Two-electron density-matrix bounds for H₂GeNH, (10e, 9o)

The model geometry is planar Cs, with these bond lengths in Å: Ge–N 1.70; N–H1 1.02; Ge–H2 1.53; Ge–H3 1.55. Angles: H2–Ge–N 117°, H3–Ge–N 130°, H1–N–Ge 114°. Dihedral: H2–Ge–N–H1 180°. H is the Coulomb Hamiltonian of 10 electrons in the 9 natural orbitals of a ¹A′ CASSCF/cc-pVDZ solution, with 16 inner orbitals (12 a′, 4 a″) kept full. This finite model is defined by its integrals in double precision, and its lower bounds say nothing about the continuum.

Orbitals (Cs labels; main atomic weights):
1 (a′): σ(Ge–H3); H3 1s 48%, Ge 4s 26%
2 (a′): σ(Ge–N, Ge–H2); N 2p 29%, Ge 4p 20%, H2 1s 18%
3 (a′): σ(Ge–H2); H2 1s 33%, N 2p 29%, Ge 4p 12%
4 (a′): σ(Ge–N); N 2p 67%, Ge 4p 22%
5 (a″): π(Ge–N); N 2p 64%, Ge 4p 35%
6 (a″): π*(Ge–N); Ge 4p 59%, N 2p 36%
7 (a′): σ*(Ge–N); Ge 4s 37%, N 2p 23%, Ge 4p 10%
8 (a′): σ*(Ge–H2); Ge 4p 38%, H2 1s 26%, non-valence 23%
9 (a′): σ*(Ge–N, N–H, Ge–H); Ge 4p 32%, H2 1s 11%, N 2p 10%, non-valence 29%

The determinant Φ with occupations |222220000⟩ lies at −2131.4511 hartree. E is H's lowest singlet eigenvalue, in millihartree (mEh) from there, and −E will be called the correlation energy. How closely does each positivity condition bound E, and what does it forbid?

Energy bounds are rounded outwards (lower ones down, upper ones up). The gaps and percentages that follow come from the printed numbers, and are rounded down where marked ≥.

⟨H⟩ is linear in the one- and two-electron density matrices (the moments), so its minimum under conditions that every state obeys is a lower bound, here certified in interval arithmetic. The minimizing moments are called the optimum. With annihilators a, occupations n = a†a and their total N, ⟨B†B⟩ ≥ 0 for any linear combination B of monomials aa (D), a†a† (Q) or a†a (G). For aaa (T1) or a†aa (T2), the three-electron terms cancel in ⟨B†B + BB†⟩ ≥ 0. The moments are spin-invariant, and obey the sum rules ⟨X(N − 10)⟩ = ⟨XS_z⟩ = 0 for X = 1 or a†a. So the 10 electrons form 15 singlet and 30 triplet pairs, and the 8 holes 10 and 18. The 990 distinct moments fill blocks of these sizes.
operators | A′ | A″
D, Q, spin 0 | 31 | 14
D, Q, spin 1 | 22 | 14
G, spin 0 | 53 | 28
G, spin 1 | 53 | 28
T1, spin 1/2 | 140 | 100
T1, spin 3/2 | 42 | 42
T2, spin 1/2 | 427 | 302
T2, spin 3/2 | 182 | 142

H couples Φ by V = 145 mEh to a function with occupations |222202000⟩ that lies Δ = 635 above it, so those two alone reach about Δ/2 − √(V² + Δ²/4) = −32. Full CI (2,744 ¹A′ functions) gives a state Ψ with the leading weights |222220000⟩ 0.922, |222202000⟩ 0.025, |222111100⟩ 0.013, |222020200⟩ 0.0050, |211220011⟩ 0.0035, |220220020⟩ 0.0022 and occupations 1.998, 1.981, 1.973, 1.962, 1.923, 0.079, 0.041, 0.026, 0.016. Ψ proves E ≤ −117.591 and is numerically exact, so a lower bound's gap to that is its own slack. Among cheaper upper bounds, CISD (133 functions) gives −109.5, CISDT (563 functions) gives −109.9 and CISDTQ (1,429 functions) gives −117.38.

In the ladder, Pauli caps each spin orbital at one electron. An eigenvalue is the least value of a condition's mean square over B with coefficients of norm 1, and the last column has those below −10⁻⁵ of the next two conditions, at each optimum.
conditions | E ≥ | gap | gap over −E | seconds | eigenvalues
D | −7163 | 7045.409 | 5991% | 0.4 | Q −4.0, G −20
D+Pauli | −5691 | 5573.409 | 4740% | 0.4 | Q −1.0, G −7.8
DQ | −750 | 632.409 | 538% | 0.4 | G −2.2, T1 −0.43
DG | −136.74 | 19.149 | 16% | 0.5 | Q −0.044, T1 −0.039
DQG | −127.74 | 10.149 | 8.6% | 0.7 | T1 −0.0062, T2 −0.0097
DQG+T1 | −122.44 | 4.849 | 4.1% | 1.4 | T2 −0.0025
DQG+T2 | −118.144 | 0.553 | 0.47% | 13 | –
DQG+T1+T2 | −118.144 | 0.553 | 0.47% | 15 | –

D alone lets orbital 1 [σ(Ge–H3)] hold 3.94 electrons, and Pauli closes 21% of the D gap.

The D+Pauli optimum violates Q, for example on orbital 1 [σ(Ge–H3)]. For B = a†₁↑a†₁↓, B†B = (1−n₁↑)(1−n₁↓) = 1 − n₁↑ − n₁↓ + n₁↑n₁↓ has the mean 0.001 in Ψ, but −0.968 in that optimum. In all, Q closes 89% of the D+Pauli gap. Imposing this inequality alone gives E ≥ −5127, or 11% of the gain from Q.

The DQ optimum violates G, for example on orbitals 5 [π(Ge–N)], 6 [π*(Ge–N)], 8 [σ*(Ge–H2)] and 9 [σ*(Ge–N, N–H, Ge–H)]. Take B₁ = a†₅↑a₈↓ and B₂ = a†₆↑a₉↓.
rounded mean of | Ψ | DQ
B₁†B₁ = (1−n₅↑)n₈↓ = n₈↓ − n₅↑n₈↓ | 0.002 | 0.125
B₂†B₂ = (1−n₆↑)n₉↓ = n₉↓ − n₆↑n₉↓ | 0.007 | 0.088
B₁†B₂ = a†₈↓a₅↑a†₆↑a₉↓ = −a†₆↑a†₈↓a₉↓a₅↑ | 0.000 | −0.321
In the last column the cross term's size exceeds the Cauchy–Schwarz limit √(0.125×0.088) = 0.105. For B = B₁ + B₂, ⟨B†B⟩ = 0.125 + 0.088 − 2×0.321 = −0.429, against 0.009 in Ψ. In all, G closes 98% of the DQ gap. Imposing this 2×2 block alone gives E ≥ −746, or 0.6% of the gain from G. All of G on these 4 orbitals gives E ≥ −710, or 6.4% of that gain.

The DG optimum violates Q, for example on orbitals 3 [σ(Ge–H2)], 5 [π(Ge–N)] and 6 [π*(Ge–N)]. Take B₁ = a†₆↑a†₆↓, B₂ = a†₅↑a†₅↓ and B₃ = a†₃↑a†₃↓.
rounded mean of | Ψ | DG
B₁†B₁ = (1−n₆↑)(1−n₆↓) = 1 − n₆↑ − n₆↓ + n₆↑n₆↓ | 0.949 | 0.948
B₂†B₂ = (1−n₅↑)(1−n₅↓) = 1 − n₅↑ − n₅↓ + n₅↑n₅↓ | 0.027 | 0.032
B₃†B₃ = (1−n₃↑)(1−n₃↓) = 1 − n₃↑ − n₃↓ + n₃↑n₃↓ | 0.006 | 0.008
B₁†B₂ = a₆↓a₆↑a†₅↑a†₅↓ = a†₅↑a†₅↓a₆↓a₆↑ | −0.158 | −0.172
B₁†B₃ = a₆↓a₆↑a†₃↑a†₃↓ = a†₃↑a†₃↓a₆↓a₆↑ | −0.014 | −0.054
B₂†B₃ = a₅↓a₅↑a†₃↑a†₃↓ = a†₃↑a†₃↓a₅↓a₅↑ | 0.003 | −0.006
For B = B₁ + 3B₂ + 3B₃, the last column gives ⟨B†B⟩ = 0.948 + 9×0.032 + 9×0.008 − 6×0.172 − 6×0.054 − 18×0.006 = −0.156, against 0.268 in Ψ. In all, Q closes 47% of the DG gap. Imposing this 3×3 block alone gives E ≥ −136.61, or 1.4% of the gain from Q. All of Q on these 3 orbitals gives E ≥ −136.61, or 1.4% of that gain.

The DQG optimum violates T1, for example on orbitals 2 [σ(Ge–N, Ge–H2)], 3 [σ(Ge–H2)], 4 [σ(Ge–N)], 8 [σ*(Ge–H2)] and 9 [σ*(Ge–N, N–H, Ge–H)]. Take B₁ = a₈↑a₄↑a₃↑ and B₂ = a₉↑a₄↑a₂↑ (braces are anticommutators).
rounded mean of | Ψ | DQG
{B₁†, B₁} = n₃↑n₄↑n₈↑ + (1−n₃↑)(1−n₄↑)(1−n₈↑) = 1 − n₃↑ − n₄↑ − n₈↑ + n₃↑n₄↑ + n₃↑n₈↑ + n₄↑n₈↑ | 0.0043 | 0.0029
{B₂†, B₂} = n₂↑n₄↑n₉↑ + (1−n₂↑)(1−n₄↑)(1−n₉↑) | 0.0044 | 0.0025
{B₁†, B₂} = [n₄↑ + (1−n₄↑)]a†₃↑a†₈↑a₉↑a₂↑ = a†₃↑a†₈↑a₉↑a₂↑ | −0.0040 | −0.0035
In the last column the cross term's size exceeds the Cauchy–Schwarz limit √(0.0029×0.0025) = 0.0027. For B = B₁ + B₂, ⟨B†B + BB†⟩ = 0.0029 + 0.0025 − 2×0.0035 = −0.0016, against 0.0007 in Ψ. In all, T1 closes 52% of the DQG gap. Imposing this 2×2 block alone gives E ≥ −127.70, or 0.8% of the gain from T1. All of T1 on these 5 orbitals gives E ≥ −127.59, or 2.8% of that gain.

The DQG optimum violates T2, for example on orbitals 1 [σ(Ge–H3)], 2 [σ(Ge–N, Ge–H2)], 4 [σ(Ge–N)], 5 [π(Ge–N)], 6 [π*(Ge–N)] and 7 [σ*(Ge–N)]. Take B₁ = a†₇↓a₅↑a₁↑, B₂ = a†₄↓a₆↑a₁↑ and B₃ = a†₂↓a₆↑a₁↑.
rounded mean of | Ψ | DQG
{B₁†, B₁} = n₁↑n₅↑(1−n₇↓) + (1−n₁↑)(1−n₅↑)n₇↓ = n₇↓ + n₁↑n₅↑ − n₁↑n₇↓ − n₅↑n₇↓ | 0.9465 | 0.9434
{B₂†, B₂} = n₁↑(1−n₄↓)n₆↑ + (1−n₁↑)n₄↓(1−n₆↑) | 0.0068 | 0.0061
{B₃†, B₃} = n₁↑(1−n₂↓)n₆↑ + (1−n₁↑)n₂↓(1−n₆↑) | 0.0024 | 0.0051
{B₁†, B₂} = [n₁↑ + (1−n₁↑)]a†₄↓a†₅↑a₇↓a₆↑ = a†₄↓a†₅↑a₇↓a₆↑ | −0.0671 | −0.0753
{B₁†, B₃} = [n₁↑ + (1−n₁↑)]a†₂↓a†₅↑a₇↓a₆↑ = a†₂↓a†₅↑a₇↓a₆↑ | 0.0151 | 0.0212
{B₂†, B₃} = −[n₁↑n₆↑ − (1−n₁↑)(1−n₆↑)]a†₂↓a₄↓ = (1 − n₁↑ − n₆↑)a†₂↓a₄↓ | −0.0006 | 0.0002
For B = B₁ + 10B₂ − 4B₃, the last column gives ⟨B†B + BB†⟩ = 0.9434 + 100×0.0061 + 16×0.0051 − 20×0.0753 − 8×0.0212 − 80×0.0002 = −0.0566, against 0.2501 in Ψ. In all, T2 closes 95% of the DQG gap. Imposing this 3×3 block alone gains next to nothing. All of T2 on these 6 orbitals gives E ≥ −127.19, or 5.7% of the gain from T2.

The DQG+T1 optimum violates T2, for example on orbitals 1 [σ(Ge–H3)], 3 [σ(Ge–H2)] and 4 [σ(Ge–N)]. Take B₁ = a†₁↓a₃↑a₁↑ and B₂ = a†₁↓a₄↑a₁↑.
rounded mean of | Ψ | DQG+T1
{B₁†, B₁} = n₁↑(1−n₁↓)n₃↑ + (1−n₁↑)n₁↓(1−n₃↑) = n₁↓ − n₁↑n₁↓ + n₁↑n₃↑ − n₁↓n₃↑ | 0.000327 | 0.000235
{B₂†, B₂} = n₁↑(1−n₁↓)n₄↑ + (1−n₁↑)n₁↓(1−n₄↑) | 0.000333 | 0.000202
{B₁†, B₂} = [n₁↑(1−n₁↓) − (1−n₁↑)n₁↓]a†₃↑a₄↑ = (n₁↑ − n₁↓)a†₃↑a₄↑ | −0.000067 | −0.000236
In the last column the cross term's size exceeds the Cauchy–Schwarz limit √(0.000235×0.000202) = 0.000218. For B = B₁ + B₂, ⟨B†B + BB†⟩ = 0.000235 + 0.000202 − 2×0.000236 = −0.000035, against 0.000526 in Ψ. In all, T2 closes 89% of the DQG+T1 gap. Imposing this 2×2 block alone gains next to nothing. All of T2 on these 3 orbitals gains next to nothing.

The optima's moments, here and above, are uncertified. In this selection, n with no arrow counts both spins, and S is an orbital's spin.
rounded mean of | Ψ | DQG+T1+T2 | DQG+T1 | DQG | DQ
n₁ | 1.998 | 1.998 | 1.997 | 1.994 | 1.748
n₂ | 1.981 | 1.981 | 1.980 | 1.978 | 1.309
n₃ | 1.973 | 1.973 | 1.971 | 1.971 | 1.170
n₄ | 1.962 | 1.961 | 1.959 | 1.958 | 1.399
n₅ | 1.923 | 1.922 | 1.918 | 1.913 | 1.422
n₆ | 0.079 | 0.079 | 0.085 | 0.092 | 0.744
n₇ | 0.041 | 0.042 | 0.045 | 0.046 | 0.712
n₈ | 0.026 | 0.027 | 0.028 | 0.030 | 0.806
n₉ | 0.016 | 0.016 | 0.017 | 0.019 | 0.691
a†₆↑a†₆↓a₅↓a₅↑ | −0.158 | −0.158 | −0.163 | −0.168 | −0.243
a†₇↑a†₇↓a₄↓a₄↑ | −0.074 | −0.075 | −0.077 | −0.076 | −0.169
a†₈↑a†₈↓a₃↓a₃↑ | −0.049 | −0.049 | −0.052 | −0.055 | 0.037
S₅·S₆ | −0.013 | −0.013 | −0.013 | −0.012 | 0.029
S₄·S₇ | −0.011 | −0.011 | −0.012 | −0.012 | 0.034

So −118.144 ≤ E ≤ −117.591. CISD provably holds at least 109.5/127.74 ≥ 85.7% of the correlation energy by DQG, and 109.5/118.144 ≥ 92.6% by DQG+T1+T2.